Lower bounds from smaller clusters, for charges (−1, +2, −1, −1) of masses (5, 1.5, 1, 1)

Four point charges move in continuous three-dimensional space, with H = Σ pᵢ²/2mᵢ + Σᵢ<ⱼ qᵢqⱼ/rᵢⱼ and ħ = 1. Particles 1 to 4 have charges −1, +2, −1, −1 and masses 5, 1.5, 1, 1. E is the bottom of the spectrum, at zero total momentum, with identical particles symmetric in space. Labels such as 12 name groups of particles. Bound E by splitting H.

Bounds are rounded outwards (lower ones down, upper ones up). Gaps, and percentages of them, come from the printed numbers.

If H is split into pieces, E is at least the sum of their ground energies. An attraction −g/r with kinetic energy νk²/2, where the momentum k is conjugate to the separation, has the ground energy −g²/(2ν). An isolated pair has ν = 1/mᵢ + 1/mⱼ:
attracting pairs | g | ν | energy alone
12 | 2 | 13/15 | −30/13
23, 24 | 2 | 5/3 | −1.2

Drop the repulsions (13, 14, 34) and divide each particle's kinetic energy equally among its attractions. Rounded down, the pairs get ν₁₂ = 0.4222; ν₂₃ = ν₂₄ = 11/9, so E ≥ −½[4/0.4222 + 2 × 4/(11/9)] ≥ −8.0099. Better, particle 2 gives all to 12. Then ν₁₂ = 13/15; ν₂₃ = ν₂₄ = 1, and E ≥ −½[4/(13/15) + 2 × 4/1] ≥ −6.3077.

At zero total momentum p₁ can be eliminated, and any combination Σcₙpₙ with cⱼ − cᵢ = 1 (and c₁ = 0) is conjugate to the separation of i and j. A semidefinite program picks
k₁₂ = p₂ + 0.49p₃ + 0.49p₄, ν₁₂ = 0.791
k₂₃ = −0.16p₂ + 0.84p₃, ν₂₃ = 1.417
k₂₄ = −0.16p₂ + 0.84p₄, ν₂₄ = 1.417
To three decimals, Σνk² is 0.864p₂² + 1.19p₃² + 1.19p₄² + 0.394p₂·p₃ + 0.394p₂·p₄ + 0.38p₃·p₄, and twice the kinetic energy is 0.867p₂² + 1.2p₃² + 1.2p₄² + 0.4p₂·p₃ + 0.4p₂·p₄ + 0.4p₃·p₄. Unrounded, the latter minus the former is positive semidefinite. So E ≥ −½[4/0.791 + 2 × 4/1.417] ≥ −5.3514.

A triple can also keep part of a repulsion. Each takes a positive part of the kinetic form, which fixes its three ν (rounded here, with their shares of the isolated values; the rest of each is spent in triples that lack that pair). Its energy is at least inf (hφ)/φ for its Hamiltonian h and any φ > 0 (Barta). Here log φ is a polynomial of 255 terms in compactified distances, and Bernstein expansions verify the infimum. With optimized shares:
123 (and likewise 124): potential −1/r₁₂ − 1.08/r₂₃ + 1/r₁₃, with ν₁₂ = 0.4309 (50%), ν₂₃ = 0.6724 (40%), ν₁₃ = 0.2545 (21%). Its pair 12 alone would have −1.160, and the triple is above −1.20069.
234: potential −0.92/r₂₃ − 0.92/r₂₄ + 1/r₃₄, with ν₂₃ = 0.9124 (55%), ν₂₄ = 0.9124 (55%), ν₃₄ = 1.2099 (60%). Its pair 23 alone would have −0.4638, and the triple is above −0.46837.
So E ≥ −2 × 1.20069 − 0.46837 ≥ −2.8698.

From above, 200 correlated Gaussians give E ≤ −2.7733, in ball arithmetic. Relative to that energy:
pieces | E ≥ | gap | seconds
pairs, equal shares | −8.0099 | 189% | –
pairs, tuned shares | −6.3077 | 127% | –
pairs, mixed momenta | −5.3514 | 93% | 0.02
triples | −2.8698 | 3.5% | 43
Thus −2.8698 ≤ E ≤ −2.7733, from the row for triples. Triples close 96% of the gap that pairs leave.

The rest is uncertified. The triples' own trial energies add up to −2.8426, so up to about 28% of their gap comes from bounding them, and the rest from the splitting. With the repulsions dropped, the best triples would give about −5.25. In the Gaussian state the repulsion is 1.07 (13, 14) and 0.274 (34), or 52% of the pairs' gap of 2.5781. Each triple's mean in that state exceeds its bound. The last column is the loss, relative to |E|, of the best splitting without that triple and its copies.
triple | mean | excess, over all copies | loss without it
123 (×2) | −1.16567 | 0.07004 | 60%
234 | −0.44200 | 0.02637 | 14%

The relaxations' optimal ⟨1/r⟩, beside the Gaussian state's:
pairs | coupling | pairs' optimum | triples' optimum | Gaussians
12 | −2 | 2.53 | 2.2 | 2.26
13, 14 | +1 | dropped | 0.52 | 0.537
23, 24 | −2 | 1.41 | 0.63 | 0.594
34 | +1 | dropped | 0.24 | 0.274